Building Bazley's bound for ¹A′, ³A′ and ³A″ in LiHeH⁴⁺ (equilateral triangle, R = 2 bohr)

Two electrons move in the continuum around fixed nuclei: Li, He and H form an equilateral triangle of side R, where R = 2. In atomic units Ĥ = h₁ + h₂ + 1/r₁₂, with h = −∇²/2 − 3/r_Li − 2/r_He − 1/r_H. Energies omit the nuclear repulsion, 2/2 + 3/2 + 6/2 = 5.5. The point group is Cs, with Li at (0.88, 0, 0), He at (−1.01, 0.65, 0) and H at (−0.63, −1.31, 0). In each of the sectors ¹A′ (totally symmetric), ³A′ and ³A″ (transforming like z), the levels are E₀ ≤ E₁ ≤ …, with each multiplet counted once. Which configurations carry the lower bound on E₀?

Bounds are rounded outwards (lower ones down, upper ones up). Gaps and percentages come from the printed numbers.

The states of h below −0.94 are counted by the eigenvalues above 1 of its Birman–Schwinger kernel. Expanding that in 1950 Sturmians, with a bound on the rest, shows that eigenvalue number 28 is at most 0.968, so there are only 27: 18×a′ + 9×a″. Gaussian orbitals |i⟩ approximate those, and 6×a′ + 2×a″ more, marked °, allow for correlation. Bounds on their residuals prove h ≥ Σ eᵢ|i⟩⟨i| − 0.94(1 − P), where P projects on all 35. These are the main ones used below, with their radius about the centre of charge, their mean inverse distance from each kind of centre (which shows where they sit) and their e:

orbital | √⟨r²⟩ | ⟨1/r_Li⟩ | ⟨1/r_He⟩ | ⟨1/r_H⟩ | e
1a′ | 1.02 | 2.98 | 0.51 | 0.51 | −6.020
2a′ | 1.32 | 0.61 | 1.93 | 0.55 | −4.055
3a′ | 1.53 | 0.69 | 0.66 | 1.12 | −2.930
1a″ | 1.62 | 0.78 | 0.56 | 0.50 | −2.550
4a′ | 1.6 | 0.86 | 0.83 | 0.45 | −2.378
5a′ | 2.2 | 0.80 | 0.41 | 0.41 | −2.202
6a′ | 2.0 | 0.67 | 0.53 | 0.71 | −2.028
2a″ | 2.1 | 0.57 | 0.60 | 0.44 | −1.839
7a′ | 2.4 | 0.51 | 0.58 | 0.51 | −1.768
4a″ | 3.3 | 0.42 | 0.35 | 0.33 | −1.364
12a′ | 3.8 | 0.40 | 0.33 | 0.29 | −1.202
8a″ | 4.0 | 0.33 | 0.33 | 0.28 | −1.042
10a″° | 2.5 | 0.75 | 0.73 | 0.43 | −0.660
11a″° | 2.5 | 1.11 | 0.63 | 0.43 | −0.277
24a′° | 2.3 | 2.33 | 0.47 | 0.58 | −0.193

Without repulsion a configuration has its bare energy, the sum of its e. A state with an electron outside P is only known to lie above −6.020 − 0.94 = −6.960, a ceiling on every bound from these orbitals. Bazley's projection restores part of the repulsion: by Cauchy–Schwarz, 1/r₁₂ is at least the operator that is (Q r₁₂ Q)⁻¹ on a set Q of configurations and 0 elsewhere, so that replacement lowers every level. A bound is set either by an eigenvalue of the matrix inside Q or by something left outside. Q starts from the lowest configuration. Each later step adds the lowest one outside if that holds the bound down, and otherwise the one that gains most at that step. The first few give a certificate: with their bare energies D on a diagonal and a rounded matrix M ≥ Q r₁₂ Q, completing squares in D + M⁻¹ − x leaves as many negative ones as there are eigenvalues below x. That is done with the exact M⁻¹ and shown rounded, without terms under 0.0005, and rounding M and x can leave it a little below the table's row for the same configurations. The conclusions use each table's last row, and not these short certificates.

¹A′ has 24·25/2 (a′⊗a′) + 11·12/2 (a″⊗a″) = 366 configurations. From above, 256 correlated Gaussians give −10.3524, which leaves 1.6876 to recover from bare (1a′)².

added to Q | its bare energy | bound set by | E₀ ≥ | recovered
(1a′)² | −6.020 − 6.020 = −12.040 | Q's matrix | −10.689 | 80.1%
1a′ 5a′ | −6.020 − 2.202 = −8.222 | Q's matrix | −10.668 | 81.3%
1a′ 24a′° | −6.020 − 0.193 = −6.213 | Q's matrix | −10.644 | 82.7%
1a′ 12a′ | −6.020 − 1.202 = −7.222 | Q's matrix | −10.634 | 83.3%
1a′ 2a′ | −6.020 − 4.055 = −10.075 | Q's matrix | −10.624 | 83.9%
1a′ 4a′ | −6.020 − 2.378 = −8.398 | Q's matrix | −10.615 | 84.4%
1a′ 7a′ | −6.020 − 1.768 = −7.788 | Q's matrix | −10.606 | 85.0%
all 366 |  | Q's matrix | −10.493 | 91.7%

For the first three, with x = −10.646:

rows of M | rows of M⁻¹, to four decimals | diagonal of D + M⁻¹ − x
0.741  −0.158  −0.132 | 1.4050  0.1448  0.1379 | 0.0110
−0.158  1.771  −0.250 | 0.1448  0.5923  0.1040 | 3.0163
−0.132  −0.250  1.607 | 0.1379  0.1040  0.6498 | 5.0828

The quadratic form is about 5.083(v₃ + 0.027v₁ + 0.020v₂)² + 3.014(v₂ + 0.047v₁)² + 0.0005v₁². Outside Q nothing is below 1a′ 2a′ at −10.075, so E₀ ≥ −10.646, against the table's −10.644.

³A′ has 24·23/2 (a′⊗a′) + 11·10/2 (a″⊗a″) = 331 configurations. From above, 256 correlated Gaussians give −9.5238, which leaves 0.5512 to recover from bare 1a′ 2a′.

added to Q | its bare energy | bound set by | E₀ ≥ | recovered
1a′ 2a′ | −6.020 − 4.055 = −10.075 | Q's matrix | −9.572 | 91.3%
1a′ 4a′ | −6.020 − 2.378 = −8.398 | Q's matrix | −9.565 | 92.5%
2a′ 4a′ | −4.055 − 2.378 = −6.433 | Q's matrix | −9.561 | 93.3%
2a′ 5a′ | −4.055 − 2.202 = −6.257 | Q's matrix | −9.558 | 93.8%
1a′ 7a′ | −6.020 − 1.768 = −7.788 | Q's matrix | −9.557 | 94.0%
1a′ 6a′ | −6.020 − 2.028 = −8.048 | Q's matrix | −9.555 | 94.3%
1a′ 5a′ | −6.020 − 2.202 = −8.222 | Q's matrix | −9.554 | 94.5%
all 331 |  | Q's matrix | −9.541 | 96.9%

For the first three, with x = −9.562:

rows of M | rows of M⁻¹, to four decimals | diagonal of D + M⁻¹ − x
1.986  −0.270  −0.178 | 0.5186  0.0808  0.0455 | 0.0056
−0.270  1.718  0.028 | 0.0808  0.5948  −0.0012 | 1.7588
−0.178  0.028  1.979 | 0.0455  −0.0012  0.5094 | 3.6384

The quadratic form is about 3.638(v₃ + 0.013v₁)² + 1.759(v₂ + 0.046v₁)² + 0.0013v₁². Outside Q nothing is below 1a′ 3a′ at −8.950, so E₀ ≥ −9.562, against the table's −9.561.

³A″ has 24·11 (a′⊗a″) = 264 configurations. From above, 256 correlated Gaussians give −7.9207, which leaves 0.6493 to recover from bare 1a′ 1a″.

added to Q | its bare energy | bound set by | E₀ ≥ | recovered
1a′ 1a″ | −6.020 − 2.550 = −8.570 | Q's matrix | −7.981 | 90.7%
1a′ 4a″ | −6.020 − 1.364 = −7.384 | Q's matrix | −7.970 | 92.4%
1a′ 10a″° | −6.020 − 0.660 = −6.680 | Q's matrix | −7.964 | 93.3%
1a″ 5a′ | −2.550 − 2.202 = −4.752 | Q's matrix | −7.961 | 93.8%
1a′ 2a″ | −6.020 − 1.839 = −7.859 | Q's matrix | −7.958 | 94.3%
1a′ 11a″° | −6.020 − 0.277 = −6.297 | Q's matrix | −7.955 | 94.7%
1a′ 8a″ | −6.020 − 1.042 = −7.062 | Q's matrix | −7.954 | 94.9%
all 264 |  | Q's matrix | −7.936 | 97.6%

For the first three, with x = −7.965:

rows of M | rows of M⁻¹, to four decimals | diagonal of D + M⁻¹ − x
1.697  −0.377  −0.166 | 0.6170  0.0924  0.0731 | 0.0120
−0.377  3.079  −0.709 | 0.0924  0.3635  0.1189 | 0.9445
−0.166  −0.709  2.296 | 0.0731  0.1189  0.4775 | 1.7625

The quadratic form is about 1.763(v₃ + 0.041v₁ + 0.067v₂)² + 0.936(v₂ + 0.093v₁)² + 0.0008v₁². Outside Q nothing is below 1a′ 2a″ at −7.859, so E₀ ≥ −7.965, against the table's −7.964.

Taking out of the full Q every configuration with an orbital of one symmetry lowers the bounds by:

orbitals | ¹A′ | ³A′ | ³A″
a′ | 1.547 (to bare (1a′)²) | 0.534 (to bare 1a′ 2a′) | 0.634 (to bare 1a′ 1a″)
a″ | 0.017 | 0.001 | 0.634 (to bare 1a′ 1a″)

The full bounds took 32 s. In the vector that attains each (uncertified), the slack comes from the projected repulsion and from replacing h by e. Those two parts reach from the unrounded bound up to that vector's own true energy, and so need not add up to the gap to the Gaussians' upper bound. That gap is also given relative to the ionization energy (the ion's ground energy, from a separate trial function, less this level's upper bound: −6.015 + 10.352 = 4.337 for ¹A′, −6.015 + 9.523 = 3.508 for ³A′, −6.015 + 7.920 = 1.905 for ³A″).

sector | leading weights | true − projected repulsion | ⟨h₁ + h₂⟩ − bare | gap
¹A′ | (1a′)² 0.964, 1a′ 2a′ 0.021, 1a′ 5a′ 0.0043 | 1.5848 − 1.4407 = 0.1441 | 0.0168 | 0.1406 (3.2%)
³A′ | 1a′ 2a′ 0.995, 1a′ 4a′ 0.0026, 1a′ 3a′ 0.00063 | 0.5307 − 0.5249 = 0.0058 | 0.0117 | 0.0172 (0.49%)
³A″ | 1a′ 1a″ 0.947, 1a′ 2a″ 0.037, 1a′ 4a″ 0.010 | 0.5958 − 0.5851 = 0.0107 | 0.0085 | 0.0153 (0.80%)